A donor with 61 nuclei, in a field

An electron spin 1/2 has H = 200 Sᶻ + Σ A S·I (model values, MHz) with 1 × ²⁰⁹Bi (I = 9/2, A = 50), 12 × ²⁹Si (I = 1/2, A = 15), 24 × ²⁹Si (I = 1/2, A = 6) and 24 × ²⁹Si (I = 1/2, A = 5). Bound the lowest energy E at M = Sᶻ + Σ Iᶻ = −25, 0 and 11.

Bounds are rounded outwards (lower ones down, upper ones up), and the pieces' minima and the coefficients in Hψ/ψ are rounded down. Gains and percentages come from the printed bounds.

A star of bonds has no sign problem, so by Perron–Frobenius each group's total spin K is maximal in the lowest state, K = (9/2, 6, 12, 12). Give each a piece A S·K + βSᶻ − μm, with m = Sᶻ + Kᶻ. These sum to H − μM if Σβ = 200 + 3μ, and then E ≥ μM + the sum of their minima. Their lower Breit–Rabi levels are −A/4 − μm − ½√(A²(K+½)² + 2Aβm + β²), or AK/2 ± β/2 − μm in the stretched states m = ±(K+½). With μ = 0, β = (157, 41, 1, 1) gives E ≥ −206.117 − 70.744 − 39.461 − 32.961 = −349.283 at every M.

Barta's bound is E ≥ min Hψ/ψ for any ψ > 0, with the off-diagonal elements made negative. View a group as 2K qubits with n up, and take ψ = Π zⁿ. To the diagonal energy, flip-flops add −Σ|A|z(2K − n)/2 with the electron up, and −Σ|A|n/(2z) with it down.

M = −25. The basis state Sᶻ = −1/2, Kᶻ = (9/2, −5, −12, −12) gives E ≤ −(200 + 50×9/2 − 15×5 − 6×12 − 5×12)/2 = −109. With μ = −4 the minima are:
  A = 50, β = 39, at m = −1: −12.5 − 4 − ½√(250² − 3900 + 39²) ≥ −139.098
  A = 15, β = 43, at m = −7/2: −3.75 − 14 − ½√(97.5² − 4515 + 43²) ≥ −59.103
  A = 6, β = 58, at m = −21/2: −1.5 − 42 − ½√(75² − 7308 + 58²) ≥ −64.000
  A = 5, β = 48, at m = −23/2: −1.25 − 46 − ½√(62.5² − 5520 + 48²) ≥ −60.387
So E ≥ −139.098 − 59.103 − 64.000 − 60.387 + 100 = −222.588. With z = (1, 0.25, 0.088, 0.072), Hψ/ψ is at least:
  electron up, Σn = 9: −381.656 + 50n₁ + 9.375n₂ + 3.264n₃ + 2.68n₄, least at (0, 0, 0, 9): −357.536
  electron down, Σn = 10: 123.5 − 50n₁ − 37.5n₂ − 37.091n₃ − 37.223n₄, least at (9, 1, 0, 0): −364
So E ≥ −364 by Barta. Diagonalizing 505 states certifies [−199.294, −199.293], with ⟨Kᶻ⟩ ≈ (−0.82, −3.27, −10.23, −10.68).

M = 0. The basis state Sᶻ = −1/2, Kᶻ = (9/2, 6, 2, −12) gives E ≤ −(200 + 50×9/2 + 15×6 + 6×2 − 5×12)/2 = −233.5. With μ = −2.2 the minima are:
  A = 50, β = 23.4, at m = 3: −12.5 + 6.6 − ½√(250² + 7020 + 23.4²) ≥ −138.252
  A = 15, β = 34, at m = 5/2: −3.75 + 5.5 − ½√(97.5² + 2550 + 34²) ≥ −55.723
  A = 6, β = 70, at m = −3/2: −1.5 − 3.3 − ½√(75² − 1260 + 70²) ≥ −52.928
  A = 5, β = 66, at m = −7/2: −1.25 − 7.7 − ½√(62.5² − 2310 + 66²) ≥ −47.526
So E ≥ −138.252 − 55.723 − 52.928 − 47.526 = −294.429. With z = (1.3, 1.3, 1.3, 1), Hψ/ψ is at least:
  electron up, Σn = 34: −686.6 + 57.5n₁ + 17.25n₂ + 6.9n₃ + 5n₄, least at (0, 0, 10, 24): −497.6
  electron down, Σn = 35: 123.5 − 44.231n₁ − 13.27n₂ − 5.308n₃ − 5n₄, least at (9, 12, 14, 0): −508.131
So E ≥ −508.131 by Barta. Diagonalizing 5490 states certifies [−274.25, −274.24], with ⟨Kᶻ⟩ ≈ (2.82, 2.76, −1.45, −3.81).

M = 11. The basis state Sᶻ = −1/2, Kᶻ = (9/2, 6, 12, −11) gives E ≤ −(200 + 50×9/2 + 15×6 + 6×12 − 5×11)/2 = −266. With μ = −1.9 the minima are:
  A = 50, β = 20, at m = 3: −12.5 + 5.7 − ½√(250² + 6000 + 20²) ≥ −138.045
  A = 15, β = 30, at m = 9/2: −3.75 + 8.55 − ½√(97.5² + 4050 + 30²) ≥ −55.318
  A = 6, β = 71.3, at m = 5/2: −1.5 + 4.75 − ½√(75² + 2139 + 71.3²) ≥ −53.424
  A = 5, β = 73, at m = −1/2: −1.25 − 0.95 − ½√(62.5² − 365 + 73²) ≥ −49.292
So E ≥ −138.045 − 55.318 − 53.424 − 49.292 − 20.9 = −316.979. With z = (1.46, 1.46, 4.19, 5.23), Hψ/ψ is at least:
  electron up, Σn = 45: −1198.88 + 61.5n₁ + 18.45n₂ + 15.57n₃ + 15.575n₄, least at (0, 0, 24, 21): −498.125
  electron down, Σn = 46: 123.5 − 42.124n₁ − 12.637n₂ − 3.716n₃ − 2.979n₄, least at (9, 12, 24, 1): −499.423
So E ≥ −499.423 by Barta. Diagonalizing 3640 states certifies [−296.37, −296.36], with ⟨Kᶻ⟩ ≈ (3.49, 4.10, 3.17, 0.62).

Each bound's distance from the upper end of E's enclosure, relative to that end's gain below the basis state. The last two bounds optimize a log ψ that is quadratic in the n's:
M | gain | pieces | Barta | quadratic, lower | quadratic, upper
−25 | 90.293 | 26% | 182% | −202.04 (3.0%) | −199.291 (<0.01%)
0 | 40.74 | 50% | 574% | −287.41 (32%) | −274.10 (0.34%)
11 | 30.36 | 68% | 669% | −310.64 (47%) | −296.16 (0.66%)